Seven neutrons in the 0i13/2 shell with a delta force: bounds on the ground state

Seven neutrons occupy one j = 13/2 orbit, a finite basis of 14 states, as in the simplest model of ¹⁸⁹Pb on a ¹⁸²Pb core. In MeV,
H = −2 n₀ − 0.49 n₂ − 0.27 n₄ − 0.17 n₆ − 0.12 n₈ − 0.08 n₁₀ − 0.05 n₁₂,
where n_J counts the pairs of angular momentum J = 0, 2, …, 12. The pair energies are those of an attractive contact force, scaled and rounded. Bound E, the lowest of the 169 levels with any total spin I.

Bounds are rounded outwards (lower ones down, upper ones up), and the certificate's collected terms down. Gaps and percentages come from the printed numbers.

⟨H⟩ depends only on the mean n_J ≥ 0, so minimizing it under any conditions that every state obeys bounds E from below. There are 7·6/2 = 21 pairs, so E ≥ 21·(−2) = −42. That minimum has n₀ = 21.

The square of the rank-k multipole operator (k = 1, …, 13) can't be negative. Recoupled into pairs, it is G_k = 7 + 2 Σ R_k(J) n_J ≥ 0, with R_k(J) = −14{13/2 13/2 J; 13/2 13/2 k} (a 6j symbol). With v particles unpaired (the seniority), the quasi-spin Casimir gives n₀ = (7 − v)(9 − v)/28. The levels divide into 1 with v = 1, 20 with v = 3, 81 with v = 5 and 67 with v = 7, so n₀ ≤ 12/7.

Of these 14 inequalities the minimum violates eight. Each step imposes the violated one that raises the bound most. Only the closest runners-up are named, and bounds come from the unrounded minima.
1. G₁₃ ≈ 7 − 2 n₀ − 1.3 n₂ − 0.4673 n₄ − 0.0885 n₆ − 0.008 n₈ − 0.0003 n₁₀ − 3×10⁻⁶ n₁₂ is −35 there. Imposing G₁₃ ≥ 0 gives E ≥ −8.97, at n₀ ≈ 3.429 and n₈ ≈ 17.571. In its place, n₀ ≤ 12/7 would give −12.88, G₃ (which was −35) would give −19.31 and G₇ (which was −35) would give −20.67.
2. Imposing n₀ ≤ 12/7 gives E ≥ −7.20, at n₀ = 12/7, n₂ = 20/13 and n₆ ≈ 17.75. In its place, G₁₁ (which was −5.8) would give −8.19, G₁ (which was −9.0) would give −8.64 and G₅ (which was −12) would give −8.68.
3. G₁ = 7 − (390 n₀ + 366 n₂ + 310 n₄ + 222 n₆ + 102 n₈ − 50 n₁₀ − 234 n₁₂)/195 is −19.5 there. Imposing G₁ ≥ 0 gives E ≥ −6.38, at n₀ = 12/7, n₂ ≈ 2.16, n₆ ≈ 8.58 and n₁₂ ≈ 8.54. In its place, G₁₁ (which was −10) would give −6.91.
4. G₅ = 7 − (184756 n₀ + 39083 n₂ − 81415 n₄ − 2886 n₆ + 64614 n₈ − 60159 n₁₀ + 73931 n₁₂)/92378 is −3.91 there. Imposing G₅ ≥ 0 gives E ≥ −6.34, at n₀ = 12/7, n₂ ≈ 2.270, n₆ ≈ 6.994, n₁₀ ≈ 3.576 and n₁₂ ≈ 6.446. In its place, G₁₁ (which was −2.1) would give −6.35.
5. G₇ = 7 − (1385670 n₀ − 330429 n₂ − 177745 n₄ + 409149 n₆ − 465201 n₈ + 488675 n₁₀ + 155727 n₁₂)/692835 is −3.45 there. Imposing G₇ ≥ 0 gives E ≥ −6.34, at n₀ = 12/7, n₂ ≈ 0.85168, n₄ ≈ 4.2920, n₆ ≈ 5.1777, n₁₀ ≈ 0.012845 and n₁₂ ≈ 8.9514. In its place, G₁₁ (which was −0.89) would give −6.34.
6. G₄ = 7 + (7956 n₀ + 3519 n₂ − 2263 n₄ − 3006 n₆ + 1494 n₈ + 2349 n₁₀ − 3861 n₁₂)/3978 is −3.85 there. Imposing G₄ ≥ 0 gives E ≥ −6.33, at n₀ = 12/7, n₂ ≈ 1.320, n₄ ≈ 3.054, n₆ ≈ 4.756, n₈ ≈ 0.9258, n₁₀ ≈ 1.503 and n₁₂ ≈ 7.727. In its place, G₃ (which was −0.026) would give −6.34.
7. G₃ = 7 − (48620 n₀ + 31603 n₂ + 2105 n₄ − 19994 n₆ − 16654 n₈ + 10725 n₁₀ + 17303 n₁₂)/24310 is −0.026 there. Imposing G₃ ≥ 0 gives E ≥ −6.33, at n₀ = 12/7, n₂ ≈ 1.31, n₄ ≈ 3.05, n₆ ≈ 4.76, n₈ ≈ 0.936, n₁₀ ≈ 1.50 and n₁₂ ≈ 7.72.
Now all 14 hold, and G₁₃ is no longer tight. For a certificate, subtract the conditions with rounded multipliers, collect terms, and give all 21 pairs the lowest coefficient:
H ≥ H − 1.317 (12/7 − n₀) − 0.1336 G₁ − 0.04918 G₅ − 0.01219 G₇ − 0.001996 G₄ − 0.1014 G₃
≥ −4.3463 − 0.0943 n₀ − 0.0942 n₂ − 0.0942 n₄ − 0.0942 n₆ − 0.0942 n₈ − 0.0942 n₁₀ − 0.0942 n₁₂
≥ −4.3463 − 21·0.0943 ≥ −6.33.
Leaving out one group at a time, the linear program falls to −11.73 without the odd-rank G_k, to −7.03 without seniority and to −6.34 without the even-rank G_k.

Trial states in this sector bound E from above. The best vector in 169 determinants (10 ms), with n_J ≈ 1.71, 1.07, 1.94, 2.79, 3.64, 4.49, 5.36, gives E ≤ −6.01. (The state of seniority 1 does as well, to two decimals.) The best vector's excess of 0.32 MeV over −6.33 comes from the certificate's terms (multiplier times value in the unrounded state), led by 0.1336·1.00 for G₁ (42%), 0.1014·1.00 for G₃ (32%), 0.04918·1.00 for G₅ (15%), 0.001996·6.98 for G₄ (4%) and 0.01219·1.00 for G₇ (4%). The other 3% is rounding and smaller terms.

For O of the form a†a†a† (T1) or a†a†a (T2), the three-body terms of O†O + OO† ≥ 0 cancel, which leaves 34 matrix conditions on the n_J, of size ≤ 7. Step 7 violates 22, above all T2 at rank 7/2. That one implies −12 n₀ + 36 n₂ + 34 n₄ + n₆ + 28 n₈ + 114 n₁₀ − 85 n₁₂ ≥ 0, where step 7 has −324, and this cut alone gives −6.32. With all 34, a minimum (uncertified) has n_J ≈ 1.71, 1.61, 1.95, 3.00, 3.25, 3.96, 5.53.
conditions | E ≥ | gap | time
sum rules | −42.00 | 1299% | <1 ms
linear program | −6.33 | 12% | 2 ms
+ T1 | −6.32 | 11% | 20 ms
+ T2 | −6.24 | 8.3% | 60 ms
Gaps to the upper bound are shares of the 2.77 MeV of binding below −3.24, the mean energy of all states. So −6.24 ≤ E ≤ −6.01 MeV, with the lower bound from the T2 row, whose own certificate isn't printed.

For neighbouring particle numbers, the two lower bounds and the upper one are:
neutrons | levels | linear program | + T1, T2 | E ≤
5 | 102 | −4.31 | −4.23 | −4.00
6 | 151 | −6.03 | −6.01 | −6.00
7 | 169 | −6.33 | −6.24 | −6.01
8 | 151 | −8.03 | −8.02 | −8.01
9 | 102 | −8.33 | −8.25 | −8.02
The second difference E(6) + E(8) − 2E(7) is therefore between −2.01 and −1.53 MeV. So E(7) lies above the mean of its neighbours.